A stack of two layers of electrons

Fermions with the Coulomb interaction fill parallel planes, each with density 1/(πr_s²) and a neutralizing background in that plane, with no tunnelling. In Hartree units, we bound the ground-state energy per particle, ε, for d = 0.6, 0.8 and 2.

Layer | Height z | Charge | r_s | Flavours | Mass
1 | 0 | −1 | 0.8 | 4 | 1
2 | d | −1 | 0.8 | 2 | 0.5

Bounds on ε are rounded outwards (lower ones down, upper ones up). Gaps and the trial's gain come from the printed numbers.

A layer with ν flavours has kinetic energy at least t = 1/(ν m r_s²), and its Fermi sea has the exchange energy −8/(3π√ν r_s). From above, each layer is independently a sea, a polarized sea or a crystal (a polarized determinant of Gaussians on a triangular lattice). Let x be its share of the particles.

Layer | Share x | t | Exchange | Best state | Kinetic | Potential
1 | 1/2 | 0.39062 | −0.531 | sea | 0.3906 | −0.5305
2 | 1/2 | 1.56250 | −0.750 | sea | 1.5625 | −0.7503
So Σxt = 0.97656 and ε ≤ 0.337.

From below (Onsager, Lieb–Narnhofer), smear each charge of layer i, and its background, over a ball of radius Rᵢ, and let zᵢⱼ be the layers' distances. By Newton's theorem that can only lower repulsion. The smeared energy is positive, once the self-energies 3x/(5R) are added. A sheet's potential is −2πn|z|, so unsmearing the backgrounds costs xᵢ⟨|zᵢⱼ + h − h′| − zᵢⱼ⟩/r_s,j² for each ordered pair of layers, h and h′ being heights in their balls. Within a layer that's 18xR/(35r_s²). For hollow shells 3/5 and 18/35 become 1/2 and 2/3.

d = 0.6 | 1 | 2
R | 0.72 | 0.72
R/r_s | 0.90 | 0.90
self-energy | 0.41667 | 0.41667
own background | 0.28929 | 0.28929
The overlap 1–2 (0.72 + 0.72 > 0.6) costs 0.05868. So ε ≥ 0.97656 − 0.83334 − 0.57858 − 0.05868, which certifies −0.495.

d = 0.8 | 1 | 2
R | 0.77 | 0.77
R/r_s | 0.96 | 0.96
self-energy | 0.38961 | 0.38961
own background | 0.30938 | 0.30938
The overlap 1–2 (0.77 + 0.77 > 0.8) costs 0.02595. So ε ≥ 0.97656 − 0.77922 − 0.61876 − 0.02595, which certifies −0.448.

d = 2 | 1 | 2
R | 0.86 | 0.86
R/r_s | 1.1 | 1.1
self-energy | 0.34884 | 0.34884
own background | 0.34554 | 0.34554
No two layers' balls overlap. So ε ≥ 0.97656 − 0.69768 − 0.69108, which certifies −0.413.

ε ≥ | d = 0.6 | d = 0.8 | d = 2
equal shells | −0.558 (R = 0.57) | −0.505 (R = 0.61) | −0.467 (R = 0.69)
unequal shells | −0.558 | −0.505 | −0.467
unequal balls | −0.495 | −0.448 | −0.413
best gap/0.640, the trial's gain over Σxt | 130% | 123% | 117%